Partition function of an Ising spin glass on a 4×4 cylinder

Spins σ = ±1 on sites a to p have H = −ΣJσσ′ over 28 bonds.
J = 1: ab, bc, bn, co, dp, gk, hl, ij, im, jk, ko, mn, op
J = −1: ae, am, bf, cd, cg, dh, ef, ei, fg, fj, gh, jn, kl, lp, no
Bound ln Z at kT = 2.

Bounds are rounded outwards (lower ones down, upper ones up), and the gaps between them come from the printed numbers.

As a trial state, keep only the tree ab, ae, am, bc, cg, dh, fj, gh, hl, ij, jk, kl, ko, lp, no. Correlations multiply along it, with t = tanh(1/2) = 0.4621, so the other bonds' J⟨σσ⟩ are: bf via cghlkj, −t⁷; bn via cghlko, t⁷; cd via gh, t³; co via ghlk, −t⁵; dp via hl, t³; ef via abcghlkj, t⁹; ei via abcghlkj, −t⁹; fg via jklh, t⁵; gk via hl, t³; im via jklhgcba, t⁹; jn via ko, t³; mn via abcghlko, −t⁹; op via kl, t³. Gibbs–Bogoliubov adds (5t³)/T to 16 ln 2 + 15 ln cosh(1/2), so ln Z ≥ 13.138. Retuning the tree's correlations gives 13.413, with hl moving most, to 0.81.

If a random tree contains each bond with probability ρ, then H is the mean of tree models with couplings J/ρ, and convexity bounds ln Z from above. With the two trees
ab, bc, bn, cd, cg, dh, ei, fg, hl, im, jn, kl, ko, lp, mn
ae, am, bf, bn, co, dp, ef, fj, gh, gk, ij, jk, kl, no, op
equally likely, ln Z ≤ 16 ln 2 + 13 ln cosh(1) + 2 ln cosh(1/2) ≤ 16.970. Over all 2,558,976 spanning trees, ρ is the effective resistance: about 0.47 on bf, bn, cg, co, fj, gk, jn, ko; 64/119 on bc, fg, jk, no; about 0.56 on ab, cd, ef, gh, ij, kl, mn, op; about 0.57 on ae, am, dh, dp, ei, hl, im, lp. The unrounded values give 16.869.

Any n sites can hold Σρ ≤ n − 1, and within that limit the best ρ evens out |J|/ρ. The densest part is the whole graph, with Σ|J| = 28 for 15 tree bonds. So ln Z ≤ 16 ln 2 + 15 ln cosh(14/15) ≤ 16.850, whatever the signs.

Splitting Z by the relative signs of some spins merges them into one, which feels the sum of their fields. Each line bounds one branch's ln Z with its own best ρ, after any constant ΣJσσ′/T among the merged spins.
b = g: field a − 2f − h + k + n; 15 ln 2 + ln cosh(1) + 8 ln cosh(15/16) + 5 ln cosh(9/10) ≤ 15.7264
b = −g: field a + 2c + h − k + n; 15 ln 2 + ln cosh(1) + 8 ln cosh(15/16) + 5 ln cosh(9/10) ≤ 15.7264
b = g = o: field a + c − 2f − h + 2k + p; 14 ln 2 + 3 ln cosh(1) + 10 ln cosh(9/10) ≤ 14.604
b = g = −o: field a − c − 2f − h + 2n − p; 14 ln 2 + 7 ln cosh(1) + 6 ln cosh(5/6) ≤ 14.620
b = −g = o: field a + 3c + h + p; 14 ln 2 + ln cosh(3/2) + 4 ln cosh(7/8) + 8 ln cosh(3/4) ≤ 13.994
b = −g = −o: field a + c + h − 2k + 2n − p; 14 ln 2 + 3 ln cosh(1) + 10 ln cosh(9/10) ≤ 14.604
b = g = o = d: field a − 2f − 2h + 2k + 2p; 13 ln 2 + 4 ln cosh(9/8) + 2 ln cosh(1) + 5 ln cosh(9/10) ≤ 13.806
b = g = o = −d: field a + 2c − 2f + 2k; 13 ln 2 + 4 ln cosh(1) + 5 ln cosh(9/10) + 3 ln cosh(1/2) ≤ 12.906
b = g = −o = d: field a − 2c − 2f − 2h + 2n; 13 ln 2 + 9 ln cosh(1) + 2 ln cosh(3/4) + ln cosh(1/2) ≤ 13.552
b = g = −o = −d: field a − 2f + 2n − 2p; 13 ln 2 + 8 ln cosh(1) + 2 ln cosh(3/4) + ln cosh(1/2) ≤ 13.118
b = −g = o = d: field a + 2c + 2p; 13 ln 2 + 2 ln cosh(1) + 6 ln cosh(3/4) + 3 ln cosh(2/3) + ln cosh(1/2) ≤ 12.171
b = −g = o = −d: field a + 4c + 2h; 13 ln 2 + ln cosh(2) + ln cosh(1) + 6 ln cosh(3/4) + 3 ln cosh(2/3) + ln cosh(1/2) ≤ 13.062
b = −g = −o = d: field a − 2k + 2n; 13 ln 2 + 3 ln cosh(1) + 5 ln cosh(9/10) + 3 ln cosh(1/2) ≤ 12.472
b = −g = −o = −d: field a + 2c + 2h − 2k + 2n − 2p; 13 ln 2 + 4 ln cosh(9/8) + 3 ln cosh(1) + 5 ln cosh(9/10) ≤ 14.240
The table sums Z over these branches and those of further splits, giving each its own retuned tree for the lower bound. The spins are picked greedily for the upper bound, in an untimed search. Gaps are relative to ln Z − 16 ln 2, which by enumeration is 3.244.
spins merged | ln Z ≥ | ln Z ≤ | gap | time
bg | 13.551 | 16.420 | 88% | 0.2 s
bgo | 13.809 | 15.874 | 64% | 0.3 s
bgod | 13.953 | 15.448 | 46% | 0.5 s
bgodm | 14.099 | 15.248 | 35% | 0.8 s
bgodmj | 14.217 | 14.754 | 17% | 1 s
bgodmje | 14.285 | 14.453 | 5.2% | 2 s
bgodmjel | 14.333 | 14.334 | 0.031% | 0.5 s

Of 16 rings of 4 bonds, 10 are frustrated. Enumeration gives the levels −20 (×4), −18 (×22), −16 (×72), −14 (×238), … and ln Z = 14.334. Bethe's choice ρ = 1 gives 14.454, which the bounds already show to be too high. At other temperatures, without branching, ln Z is bounded as follows.
T | tree ≥ | exact | reweighted ≤
8 | 11.20 | 11.31 | 11.50
4 | 11.57 | 11.94 | 12.67
1 | 21.64 | 22.22 | 29.05
1/2 | 41.40 | 41.49 | 56.71